Sharing the kinetic energy among the terms of the potential −1/r^(3/2) + r³

In the continuum in three dimensions, H = −∇² + V(r) (ħ = 1, mass ½), with V(r) = −1/r^(3/2) + r³. Bound the lowest level E for ℓ = 0, ℓ = 2 and ℓ = 4 by splitting H into two one-term problems. Errors, in brackets, are relative to the kinetic energy.

Bounds are rounded outwards (lower ones down, upper ones up), and the scaled levels ε are rounded down. Errors come from the printed numbers.

Give each term a share x of T = −∇². The lowest level of a sum is at least the sum of the lowest levels, which by scaling are ε/x³ for −1/r^(3/2) and x^(3/5) ε for r³. Each ε is the level for coefficients of unit size. It depends on λ, where the centrifugal term is (λ² − ¼)/r². Validated node counts bound ε from below. The best shares make ⟨T⟩ equal in the pieces' own ground states. Next, λ²/r² can have its own shares y, so that a piece's kinetic part is proportional to x(−d²/dr² − 1/(4r²)) + yλ²/r², and its own λ is λ√(y/x). The best y make the pieces agree on ⟨1/r²⟩ too. Moments are uncertified, as is a piece's slack, which is its energy in the true state minus its lowest level. Errors are measured from the middle of the true level's interval.

For ℓ = 0, λ = 0.5, and the true level has 1.1919 < E < 1.1920, ⟨T⟩ ≈ 3.55 and ⟨1/r²⟩ ≈ 6.96. With ε = −0.29863 and 3.45056, equal shares give −2.389 + 2.277, or E ≥ −0.12 (37%), and ⟨T⟩ ≈ 14.3 and 2.73. Shares 0.715 and 0.285 give −0.817 + 1.625, or E ≥ 0.80 (11%), with ⟨T⟩ ≈ 3.43 and 3.42, and ⟨1/r²⟩ ≈ 8.27 and 4.31. With both kinds of share:
term | x | y | own λ | ε | level | ⟨1/r²⟩ | share of slack
−1/r^(3/2) | 0.46 | 0.9024 | 0.70031 | −0.0817818 | −0.840 | 7.57 | 59%
r³ | 0.54 | 0.0976 | 0.21257 | 2.71397 | 1.875 | 7.57 | 41%
This sums to E ≥ 1.03 (4.6%), so y removes 59% of the error. The radial function exp(−½r/b) has ⟨H⟩ ≈ 0.25/b² − 0.443113/b^(3/2) + 60b³. At b = 0.248 that is 4.065 − 3.588 + 0.915, so E ≤ 1.40 (5.9%). The radial function exp(−½(r/b)^1.3) has ⟨H⟩ ≈ 0.588991/b² − 0.794947/b^(3/2) + 11.6675b³. At b = 0.412 that is 3.4699 − 3.0060 + 0.8160, so E ≤ 1.280 (2.5%).

For ℓ = 2, λ = 2.5, and the true level has 8.47038 < E < 8.47039, ⟨T⟩ ≈ 5.71 and ⟨1/r²⟩ ≈ 0.644. With ε = −0.000197046 and 9.14901, equal shares give −0.002 + 6.036, or E ≥ 6.03 (43%), and ⟨T⟩ ≈ 0.00946 and 7.24. Shares 0.101 and 0.899 give −0.1913 + 8.5828, or E ≥ 8.391 (1.4%), with ⟨T⟩ ≈ 5.68 and 5.73, and ⟨1/r²⟩ ≈ 0.799 and 0.636. With both kinds of share:
term | x | y | own λ | ε | level | ⟨1/r²⟩
−1/r^(3/2) | 0.014 | 0.123 | 7.4102 | −0.000000482192 | −0.17573 | 0.655
r³ | 0.986 | 0.877 | 2.3578 | 8.71735 | 8.64392 | 0.645
This sums to E ≥ 8.4681 (0.040%), so y removes 97% of the error. The radial function r² exp(−½(r/b)^2.1) has ⟨H⟩ ≈ 3.919511/b² − 0.522053/b^(3/2) + 6.07421b³. At b = 0.829 that is 5.70326 − 0.69164 + 3.46062, so E ≤ 8.4723 (0.034%).

For ℓ = 4, λ = 4.5, and the true level has 15.067917 < E < 15.067918, ⟨T⟩ ≈ 9.46 and ⟨1/r²⟩ ≈ 0.377. With ε = −0.00000809249 and 15.5358, equal shares give −0.00006 + 10.250, or E ≥ 10.24 (51%), and ⟨T⟩ ≈ 0.000388 and 12.3. Shares 0.04 and 0.96 give −0.1264 + 15.1599, or E ≥ 15.033 (0.37%), with ⟨T⟩ ≈ 9.48 and 9.47, and ⟨1/r²⟩ ≈ 0.435 and 0.375. With both kinds of share:
term | x | y | own λ | ε | level | ⟨1/r²⟩
−1/r^(3/2) | 0.0048 | 0.0452 | 13.809 | −0.0000000130749 | −0.118226 | 0.378
r³ | 0.9952 | 0.9548 | 4.4077 | 15.2295 | 15.185597 | 0.377
This sums to E ≥ 15.06737 (0.0058%), so y removes 98% of the error. The radial function r⁴ exp(−½(r/b)^2.2) has ⟨H⟩ ≈ 7.070315/b² − 0.378074/b^(3/2) + 9.408167b³. At b = 0.864 that is 9.471337 − 0.470767 + 6.068009, so E ≤ 15.06858 (0.0070%).